Two-electron density-matrix bounds for difluorodiazirine (CF₂N₂), (10e, 9o)

The model geometry is C2v, with these bond lengths in Å: each C–F 1.33; each C–N 1.41; N1–N2 1.24. Angle: F1–C–N1 121°. Dihedral: F1–C–N1–N2 about 107°. H is the Coulomb Hamiltonian of 10 electrons in the 9 natural orbitals of a ¹A₁ CASSCF/def2-SVP solution, with 14 inner orbitals (7 a₁, 1 a₂, 3 b₁, 3 b₂) kept full. This finite model is defined by its integrals in double precision, and its lower bounds say nothing about the continuum.

Orbitals (C2v labels; main atomic weights):
1 (b₁): mixed; N 2s 64%, N 2p 35%
2 (a₁): σ(C–F); F 2p 64%, C 2s 17%
3 (b₂): σ(C–F); F 2p 69%, C 2p 27%
4 (a₁): σ(N1–N2); N 2p 92%
5 (b₂): mixed; N 2p 94%
6 (a₂): mixed; N 2p 99%
7 (b₁): σ*(N1–N2); N 2p 75%, N 2s 21%
8 (a₁): σ*(C–F); C 2s 38%, F 2p 25%, C 2p 18%
9 (b₂): σ*(C–F); C 2p 54%, F 2p 20%, non-valence 15%

The determinant Φ with occupations |222220000⟩ lies at −345.2615 hartree. E is H's lowest singlet eigenvalue, in millihartree (mEh) from there, and −E will be called the correlation energy. How closely does each positivity condition bound E, and what does it forbid?

Energy bounds are rounded outwards (lower ones down, upper ones up). The gaps and percentages that follow come from the printed numbers, and are rounded down where marked ≥.

⟨H⟩ is linear in the one- and two-electron density matrices (the moments), so its minimum under conditions that every state obeys is a lower bound, here certified in interval arithmetic. The minimizing moments are called the optimum. With annihilators a, occupations n = a†a and their total N, ⟨B†B⟩ ≥ 0 for any linear combination B of monomials aa (D), a†a† (Q) or a†a (G). For aaa (T1) or a†aa (T2), the three-electron terms cancel in ⟨B†B + BB†⟩ ≥ 0. The moments are spin-invariant, and obey the sum rules ⟨X(N − 10)⟩ = ⟨XS_z⟩ = 0 for X = 1 or a†a. So the 10 electrons form 15 singlet and 30 triplet pairs, and the 8 holes 10 and 18. The 492 distinct moments fill blocks of these sizes.
operators | A₁ | A₂ | B₁ | B₂
D, Q, spin 0 | 16 | 9 | 9 | 11
D, Q, spin 1 | 7 | 9 | 9 | 11
G, spin 0 | 23 | 18 | 18 | 22
G, spin 1 | 23 | 18 | 18 | 22
T1, spin 1/2 | 62 | 58 | 58 | 62
T1, spin 3/2 | 19 | 25 | 21 | 19
T2, spin 1/2 | 189 | 175 | 176 | 189
T2, spin 3/2 | 81 | 83 | 79 | 81

H couples Φ by V = 180 mEh to a function with occupations |222202000⟩ that lies Δ = 790 above it, so those two alone reach about Δ/2 − √(V² + Δ²/4) = −39. Full CI (1,374 ¹A₁ functions) gives a state Ψ with the leading weights |222220000⟩ 0.928, |222202000⟩ 0.029, |222111100⟩ 0.013, |211220011⟩ 0.0080, |222020200⟩ 0.0047, |022222000⟩ 0.0030 and occupations 1.993, 1.982, 1.979, 1.974, 1.926, 0.080, 0.026, 0.023, 0.017. Ψ proves E ≤ −132.731 and is numerically exact, so a lower bound's gap to that is its own slack. Among cheaper upper bounds, CISD (66 functions) gives −126.2, CISDT (276 functions) gives −126.5 and CISDTQ (720 functions) gives −132.619.

In the ladder, Pauli caps each spin orbital at one electron. An eigenvalue is the least value of a condition's mean square over B with coefficients of norm 1, and the last column has those below −10⁻⁵ of the next two conditions, at each optimum.
conditions | E ≥ | gap | gap over −E | seconds | eigenvalues
D | −7021 | 6888.269 | 5190% | 0.1 | Q −4.0, G −20
D+Pauli | −4909 | 4776.269 | 3598% | 0.1 | Q −1.0, G −6.8
DQ | −405 | 272.269 | 205% | 0.2 | G −0.46, T1 −0.20
DG | −148.46 | 15.729 | 12% | 0.2 | Q −0.037, T1 −0.034
DQG | −140.12 | 7.389 | 5.6% | 0.3 | T1 −0.0071, T2 −0.016
DQG+T1 | −135.34 | 2.609 | 2.0% | 0.7 | T2 −0.0033
DQG+T2 | −132.949 | 0.218 | 0.16% | 4.4 | T1 −0.00001
DQG+T1+T2 | −132.942 | 0.211 | 0.16% | 5.2 | –

D alone lets orbital 4 [σ(N1–N2)] hold 4.99 electrons, and Pauli closes 31% of the D gap.

The D+Pauli optimum violates Q, for example on orbitals 2, 3 [σ(C–F)]. For B = a†₂↑a†₃↑, B†B = (1−n₂↑)(1−n₃↑) = 1 − n₂↑ − n₃↑ + n₂↑n₃↑ has the rounded mean 0.000 in Ψ, but −0.956 in that optimum. In all, Q closes 94% of the D+Pauli gap. Imposing this inequality alone gives E ≥ −4587, or 7.1% of the gain from Q. All of Q on these 2 orbitals gives E ≥ −3837, or 24% of that gain.

The DQ optimum violates G, for example on orbitals 1 [mixed] and 9 [σ*(C–F)]. For B = a†₁↑a₉↓, B†B = (1−n₁↑)n₉↓ = n₉↓ − n₁↑n₉↓ has the rounded mean 0.000 in Ψ, but −0.056 in that optimum. In all, G closes 97% of the DQ gap. Imposing this inequality alone gains next to nothing. All of G on these 2 orbitals gains next to nothing.

The DG optimum violates Q, for example on orbitals 1, 5, 6 [mixed]. Take B₁ = a†₆↑a†₆↓, B₂ = a†₅↑a†₅↓ and B₃ = a†₁↑a†₁↓.
rounded mean of | Ψ | DG
B₁†B₁ = (1−n₆↑)(1−n₆↓) = 1 − n₆↑ − n₆↓ + n₆↑n₆↓ | 0.953 | 0.947
B₂†B₂ = (1−n₅↑)(1−n₅↓) = 1 − n₅↑ − n₅↓ + n₅↑n₅↓ | 0.030 | 0.039
B₃†B₃ = (1−n₁↑)(1−n₁↓) = 1 − n₁↑ − n₁↓ + n₁↑n₁↓ | 0.003 | 0.007
B₁†B₂ = a₆↓a₆↑a†₅↑a†₅↓ = a†₅↑a†₅↓a₆↓a₆↑ | −0.168 | −0.180
B₁†B₃ = a₆↓a₆↑a†₁↑a†₁↓ = a†₁↑a†₁↓a₆↓a₆↑ | −0.054 | −0.103
B₂†B₃ = a₅↓a₅↑a†₁↑a†₁↓ = a†₁↑a†₁↓a₅↓a₅↑ | 0.010 | −0.003
For B = B₁ + 2B₂ + 3B₃, the last column gives ⟨B†B⟩ = 0.947 + 4×0.039 + 9×0.007 − 4×0.180 − 6×0.103 − 12×0.003 = −0.208, against 0.224 in Ψ. In all, Q closes 53% of the DG gap. Imposing this 3×3 block alone gives E ≥ −145.15, or 40% of the gain from Q. All of Q on these 3 orbitals gives E ≥ −145.13, or 40% of that gain.

The DQG optimum violates T1, for example on orbitals 1 [mixed], 2 [σ(C–F)] and 5, 6 [mixed]. Take B₁ = a₂↑a₁↓a₁↑, B₂ = a₅↓a₅↑a₂↑ and B₃ = a₆↓a₆↑a₂↑ (braces are anticommutators).
rounded mean of | Ψ | DQG
{B₁†, B₁} = n₁↑n₁↓n₂↑ + (1−n₁↑)(1−n₁↓)(1−n₂↑) = 1 − n₁↑ − n₁↓ − n₂↑ + n₁↑n₁↓ + n₁↑n₂↑ + n₁↓n₂↑ | 0.9873 | 0.9885
{B₂†, B₂} = n₂↑n₅↑n₅↓ + (1−n₂↑)(1−n₅↑)(1−n₅↓) | 0.9475 | 0.9539
{B₃†, B₃} = n₂↑n₆↑n₆↓ + (1−n₂↑)(1−n₆↑)(1−n₆↓) | 0.0413 | 0.0315
{B₁†, B₂} = [n₂↑ + (1−n₂↑)]a†₁↑a†₁↓a₅↓a₅↑ = a†₁↑a†₁↓a₅↓a₅↑ | 0.0098 | 0.0110
{B₁†, B₃} = [n₂↑ + (1−n₂↑)]a†₁↑a†₁↓a₆↓a₆↑ = a†₁↑a†₁↓a₆↓a₆↑ | −0.0544 | −0.0572
{B₂†, B₃} = [n₂↑ + (1−n₂↑)]a†₅↑a†₅↓a₆↓a₆↑ = a†₅↑a†₅↓a₆↓a₆↑ | −0.1681 | −0.1769
For B = B₁ + 2B₂ + 11B₃, the last column gives ⟨B†B + BB†⟩ = 0.9885 + 4×0.9539 + 121×0.0315 + 4×0.0110 − 22×0.0572 − 44×0.1769 = −0.3824, against 1.2206 in Ψ. In all, T1 closes 65% of the DQG gap. Imposing this 3×3 block alone gains next to nothing. All of T1 on these 4 orbitals gives E ≥ −140.05, or 1.5% of the gain from T1.

The DQG optimum violates T2, for example on orbitals 4 [σ(N1–N2)], 5, 6 [mixed], 7 [σ*(N1–N2)] and 9 [σ*(C–F)]. Take B₁ = a†₉↓a₅↑a₄↑ and B₂ = a†₉↓a₇↑a₆↑.
rounded mean of | Ψ | DQG
{B₁†, B₁} = n₄↑n₅↑(1−n₉↓) + (1−n₄↑)(1−n₅↑)n₉↓ = n₉↓ + n₄↑n₅↑ − n₄↑n₉↓ − n₅↑n₉↓ | 0.9448 | 0.9516
{B₂†, B₂} = n₆↑n₇↑(1−n₉↓) + (1−n₆↑)(1−n₇↑)n₉↓ | 0.0109 | −0.0008
{B₁†, B₂} = [(1−n₉↓) + n₉↓]a†₄↑a†₅↑a₇↑a₆↑ = a†₄↑a†₅↑a₇↑a₆↑ | 0.0456 | 0.0452
The last column's −0.0008 for B₂ is already impossible, and the cross term makes it worse. For B = B₁ − 13B₂, ⟨B†B + BB†⟩ = 0.9516 − 169×0.0008 − 26×0.0452 = −0.3588, against 1.6013 in Ψ. In all, T2 closes 97% of the DQG gap. Imposing this 2×2 block alone gives E ≥ −140.10, or 0.3% of the gain from T2. All of T2 on these 5 orbitals gives E ≥ −138.73, or 19% of that gain.

The DQG+T1 optimum violates T2, for example on orbitals 1 [mixed], 4 [σ(N1–N2)], 7 [σ*(N1–N2)] and 8 [σ*(C–F)]. Take B₁ = a†₁↓a₈↑a₄↑ and B₂ = a†₁↓a₇↑a₁↑.
rounded mean of | Ψ | DQG+T1
{B₁†, B₁} = (1−n₁↓)n₄↑n₈↑ + n₁↓(1−n₄↑)(1−n₈↑) = n₁↓ − n₁↓n₄↑ − n₁↓n₈↑ + n₄↑n₈↑ | 0.01242 | 0.01172
{B₂†, B₂} = n₁↑(1−n₁↓)n₇↑ + (1−n₁↑)n₁↓(1−n₇↑) | 0.00008 | −0.00001
{B₁†, B₂} = [(1−n₁↓) + n₁↓]a†₄↑a†₈↑a₇↑a₁↑ = a†₄↑a†₈↑a₇↑a₁↑ | −0.00070 | −0.00158
The last column's −0.00001 for B₂ is already impossible, and the cross term makes it worse. For B = B₁ + 5B₂, ⟨B†B + BB†⟩ = 0.01172 − 25×0.00001 − 10×0.00158 = −0.00433, against 0.00742 in Ψ. In all, T2 closes 92% of the DQG+T1 gap. Imposing this 2×2 block alone gives E ≥ −135.27, or 2.9% of the gain from T2. All of T2 on these 4 orbitals gives E ≥ −135.25, or 3.8% of that gain.

The optima's moments, here and above, are uncertified. In this selection, n with no arrow counts both spins, and S is an orbital's spin.
rounded mean of | Ψ | DQG+T1+T2 | DQG+T1 | DQG | DQ
n₁ | 1.993 | 1.993 | 1.992 | 1.990 | 1.822
n₂ | 1.982 | 1.982 | 1.981 | 1.980 | 1.897
n₃ | 1.979 | 1.979 | 1.979 | 1.978 | 1.897
n₄ | 1.974 | 1.974 | 1.972 | 1.971 | 1.822
n₅ | 1.926 | 1.926 | 1.922 | 1.918 | 1.820
n₆ | 0.080 | 0.080 | 0.084 | 0.091 | 0.356
n₇ | 0.026 | 0.027 | 0.028 | 0.028 | 0.178
n₈ | 0.023 | 0.023 | 0.024 | 0.023 | 0.104
n₉ | 0.017 | 0.017 | 0.017 | 0.019 | 0.103
a†₆↑a†₆↓a₅↓a₅↑ | −0.168 | −0.168 | −0.171 | −0.177 | −0.313
a†₇↑a†₇↓a₄↓a₄↑ | −0.072 | −0.073 | −0.075 | −0.078 | −0.233
a†₈↑a†₈↓a₃↓a₃↑ | −0.056 | −0.056 | −0.055 | −0.052 | −0.067
S₅·S₆ | −0.009 | −0.009 | −0.009 | −0.008 | −0.001
S₄·S₇ | −0.009 | −0.009 | −0.010 | −0.009 | −0.001

So −132.942 ≤ E ≤ −132.731. CISD provably holds at least 126.2/140.12 ≥ 90.0% of the correlation energy by DQG, and 126.2/132.942 ≥ 94.9% by DQG+T1+T2.